Density-matrix conditions for a 10-site piece of the triangular lattice in the Hubbard model

The sites, with one orbital each, lie on a triangular grid:

 1   2   3   4
   5   6   7
     8   9
      10

The 18 nearest-neighbour bonds are 1–2–3–4, 5–6–7, 8–9–10, 1–5, 2–5, 2–6, 3–6, 3–7, 4–7, 5–8, 6–8, 6–9, 7–9 and 8–10. The Hamiltonian is H = −t Σ hᵢⱼ + Σ εᵢnᵢ + U Σ nᵢ↑nᵢ↓, where hᵢⱼ = Σσ (c†ᵢσ cⱼσ + h.c.) hops along a bond. Here t = 1 and U = 4, so energies are in units of t. The site energy εᵢ is −2 on site 6, and 0 elsewhere.

We bound E₀, the lowest energy of this finite lattice model with 10 electrons and any spin, by minimizing ⟨H⟩ under conditions that every two-electron density matrix obeys. The dual solutions are verified in interval arithmetic.

Bounds are rounded outwards (lower ones down, upper ones up, after a tiny safety margin that can shift even round values). Gaps, gains and their percentages come from the printed numbers.

The one-electron levels are −4.673, −1.879 (twice), −0.648, 0.347 (twice), 1.321, 1.532 (twice) and 2, so 10 free electrons leave an open shell, with two in the two orbitals at 0.347. The best determinant found, which breaks spin symmetry with |n↑ − n↓| up to 0.77, gives E₀ ≤ −8.336 and a Lanczos vector of spin 0 over 63,504 determinants gives E₀ ≤ −9.595, a correlation energy of 1.259.

Averaged over spin rotations and the six permutations of the sites that preserve H, the one- and two-electron density matrices have 482 distinct entries, which fix ⟨H⟩ and are tied by ⟨Σnᵢ⟩ = 10 and ⟨c†c(Σnᵢ − 10)⟩ = 0. Condition D asks for ⟨A†A⟩ ≥ 0 for every combination A of products cc, which gives blocks of 55 singlet and 45 triplet pairs. Alone, it lets all 45 electron pairs take the ground state of two electrons with the one-body terms divided by 9. That energy is at least −0.8830 for a singlet and −0.7281 for a triplet, so E₀ ≥ 45×(−0.8830) = −39.7350. This puts 8.96 electrons in one orbital.

Q does the same for c†c†, and G for c†c less a constant, with 100 charge and 100 spin operators. T1 and T2 ask for ⟨A†A + AA†⟩ ≥ 0 with A made of ccc or of c†cc, in which three-electron terms cancel; T2 has 1000 spin-½ and 450 spin-3/2 operators. Symmetry splits the blocks further.

conditions | largest block | seconds | E₀ ≥ | gap/correlation energy
DQ | 31 | 0.3 | −12.532 | 233%
DG | 52 | 0.8 | −10.803 | 96%
DQG | 52 | 1.0 | −10.630 | 82%
DQG + T1 | 166 | 6.6 | −10.259 | 53%
DQG + T2 terms within a bond | 60 | 1.4 | −10.630 | 82%
DQG + T2 terms on any two sites | 144 | 2.1 | −10.523 | 74%
DQG + T1 + T2 | 504 | 140 | −10.045 | 36%

The optima found violate the missing conditions by these lowest eigenvalues, for A with a unit vector of coefficients over distinct products of spin orbitals.

optimum | Q (singlet, triplet) | G (charge, spin) | T1 (spin ½, 3/2) | T2 (spin ½, 3/2)
D | −3.7, −3.7 | −7.7, −36 | −3.8, −3.8 | −36, −36
DQ | imposed | −0.44, −0.42 | −0.13, −0.067 | −0.52, −0.48
DG | −0.089, −0.015 | imposed | −0.11, −0.032 | −0.13, −0.053
DQG | imposed | imposed | −0.056, −0.026 | −0.079, −0.050
DQG + T1 | imposed | imposed | imposed | −0.020, −0.023

A most violated T2 operator at the DQG optimum has 1%, 46% and 53% of its weight on one, two and three sites. Of the 0.585 that T1 and T2 gain together, T1 alone brings 63% and T2 within bonds 0%. Taking one block out of DQG lowers its unrounded bound by 0.351 for G's spin block, 0.154 for Q's singlets, 0.134 for D's singlets, 0.094 for G's charge block, 0.006 for Q's triplets and 0.001 for D's triplets. Some of the uncertified optimal moments compare with the symmetry-averaged trial state's as follows.

moment | DQ | DQG | all five | trial state
⟨n₁⟩ | 1.005 | 1.008 | 1.003 | 1.000
⟨n₂⟩ | 0.960 | 0.954 | 0.951 | 0.949
⟨n₆⟩ | 1.225 | 1.248 | 1.282 | 1.306
⟨n₁↑n₁↓⟩ | 0.060 | 0.090 | 0.095 | 0.099
⟨n₂↑n₂↓⟩ | 0.046 | 0.085 | 0.104 | 0.116
⟨n₆↑n₆↓⟩ | 0.239 | 0.279 | 0.321 | 0.354
⟨h₁₂⟩ | 0.924 | 0.850 | 0.852 | 0.859
⟨h₂₃⟩ | 0.814 | 0.793 | 0.829 | 0.853
⟨h₂₅⟩ | 0.581 | 0.579 | 0.559 | 0.545
⟨h₂₆⟩ | 0.522 | 0.525 | 0.519 | 0.504
⟨S₁·S₂⟩ | −0.465 | −0.228 | −0.225 | −0.250
⟨S₂·S₃⟩ | −0.339 | −0.166 | −0.177 | −0.185
⟨S₂·S₅⟩ | −0.163 | −0.049 | −0.034 | −0.017
⟨S₂·S₆⟩ | −0.112 | −0.053 | −0.046 | −0.034
natural occupation 4 | 1.784 | 1.618 | 1.595 | 1.579
natural occupation 5 | 1.018 | 1.035 | 1.016 | 1.032
natural occupation 6 | 1.018 | 1.035 | 1.016 | 1.032
natural occupation 7 | 0.133 | 0.210 | 0.211 | 0.206

As U varies, the first three rungs give these lower bounds.

U | best determinant | trial spin | E₀ ≤ | DQ | DG | DQG | last gap/correlation energy
−4 | −29.546 | 0 | −30.962 | −182.001 | −31.621 | −31.444 | 34%
1 | −14.974 | 1 | −15.088 | −15.585 | −15.205 | −15.182 | 82%
2 | −12.509 | 1 | −12.975 | −14.297 | −13.385 | −13.314 | 73%
4 | −8.336 | 0 | −9.595 | −12.532 | −10.803 | −10.630 | 82%
8 | −5.069 | 0 | −6.163 | −10.531 | −7.930 | −7.728 | 143%
16 | −3.514 | 0 | −4.137 | −8.447 | −5.469 | −5.338 | 193%